Two-sided bounds on the π ionization energies of 3-chloroaniline

3-Chloroaniline, C₆H₆ClN, is the planar ring C(NH₂)–CH–C(Cl)–CH–CH–CH, numbered 1 to 6 in that order, with N7 on C1 and Cl8 on C3. The ring atoms lie on a circle in the yz plane, with z pointing from its centre to C1 and numbers increasing from +z towards +y, and outside bonds are radial (120° angles within substituents). It has C1–C2 = 1.41, C2–C3 = 1.39, C3–C4 = 1.40, C4–C5 = 1.40, C5–C6 = 1.39, C6–C1 = 1.41, C1–N7 = 1.38, C3–Cl8 = 1.75, N–H = 1.01 and C–H = 1.09 Å. Ĥ is the Coulomb Hamiltonian of 10 π electrons (56 more are frozen) in 8 orbitals: π₁² π₂² π₃² π₄² π₅² of Hartree–Fock (RHF) in cc-pVDZ, and the 3 virtual π combinations closest to the STO-3G space. Its rounded integrals define a finite-basis problem, not the continuum one. Energies are in eV, with totals counted from E(RHF) = −744.675 Eh. The Fock levels are π₁ −14.98 (21% on C1), π₂ −13.49 (47% on Cl8), π₃ −11.76 (28% on Cl8), π₄ −9.19 (30% on C2), π₅ −7.92 (29% on C4), π₆ 6.22 (31% on C3), π₇ 6.73 (35% on C1) and π₈ 12.51 (20% on C1). Percentages are uncertified weights of orbitals on atoms and, below, of vectors in excitations i → a of the RHF determinant (only the largest are listed).

ψ is the lowest of 1176 ¹A′ states (in Cs). Bound the vertical ionization energies I₁ ≤ I₂ ≤ …, counted within each symmetry, to ²A″ states of C₆H₆ClN⁺ in the same orbitals, with trial spaces of up to n + 1 holes and n particles (1h, 2h1p, …) and sharp floors under higher levels. Bounds are rounded outwards. Widths are taken from the printed bounds; other table entries, intermediate steps and diagnostics use unrounded values.

As exceptions, the intervals for I + ε and comparisons between bounds come from the printed numbers. In the tables, the Ritz value θ₁ is an upper bound, and so is rounded up.

A converged Temple bound fixes ψ's energy at −1.7552. Counted from there, Ritz values θ_j are upper bounds on I_j. Let W be the Gram matrix of their residuals, with W₁₁ = σ₁². Let β_m be level m + 1, rounded down after an untimed diagonalization and proved by a Cholesky factorization, so that I_(m+1) ≥ β_m. If θ_m < β_m, the eigenvalues of the m×m matrix θ_j δ_jk − W_jk/√((β_m − θ_j)(β_m − θ_k)) are lower bounds on I₁ to I_m (Lehmann; Temple for m = 1).

²A″ has 2352 states, beginning with 89% π₅ hole, 88% π₄ hole, 77% π₃ hole and 71% π₂ hole, and β₁ = 9.00, β₂ = 10.87 and β₃ = 12.67. The bare π₅ hole has θ = 7.916 + 1.755, and 31% of its variance is from 2h1p terms; its largest part is 9.6% π₄² π₅ → π₆². At 3h2p, θ₁ = 7.797, θ₂ = 9.097, W₁₁ = 3.792, W₂₂ = 3.296 and |W₁₂| = 0.09721. Temple gives I₁ ≥ 7.797 − 3.792/(9.00 − 7.797) ≈ 4.64. For m = 2 the diagonal is 7.797 − 3.792/3.073 = 6.56 and 9.097 − 3.296/1.773 = 7.24, and the coupling 0.09721/√(3.073×1.773) = 0.0416, so I₁ ≥ 6.56 and I₂ ≥ 7.24.
space | size | ms | θ₁ | σ₁ | I₁ ≥ (m = 1) | I₁ ≥ (m = 2) | I₁ ≥ (m = 3) | I₂ without β₁ | I₃ without β₂
1h | 5 | 10 | 9.68 | 6.20 | – | – | – | ≤ 10.95 | ≤ 13.52
2h1p | 80 | 9 | 8.90 | 5.25 | −260 | −23.97 | −68.69 | [0.07, 10.12] | [1.62, 12.30]
3h2p | 470 | 19 | 7.80 | 1.95 | 4.64 | 6.56 | 6.96 | [7.97, 9.10] | [8.22, 11.02]
4h3p | 1280 | 180 | 7.73 | 1.20 | 6.59 | 7.26 | 7.42 | [8.71, 9.04] | [9.87, 10.92]
5h4p | 2027 | 710 | 7.697 | 0.243 | 7.650 | 7.677 | 7.684 | [8.9979, 9.0070] | [10.830, 10.873]
6h5p | 2312 | 900 | 7.6954 | 0.111 | 7.6859 | 7.6915 | 7.6929 | [9.0050, 9.0065] | [10.861, 10.872]
At 6h5p, m = 3 is 3.8 times as tight as Temple.

The best bounds, including those from β, compare with Koopmans' theorem (ε is the Fock level, as rounded) as follows, for the distinct tabulated levels enclosed to within 2 eV:
state | largest part | I | width/I | Koopmans' −ε | I + ε
1 ²A″ | 89% π₅ hole | [7.6929, 7.6954] | 0.032% | 7.92 | [−0.2271, −0.2246]
2 ²A″ | 88% π₄ hole | [9.0050, 9.0065] | 0.017% | 9.19 | [−0.1850, −0.1835]
3 ²A″ | 77% π₃ hole | [10.87, 10.872] | 0.018% | 11.76 | [−0.890, −0.888]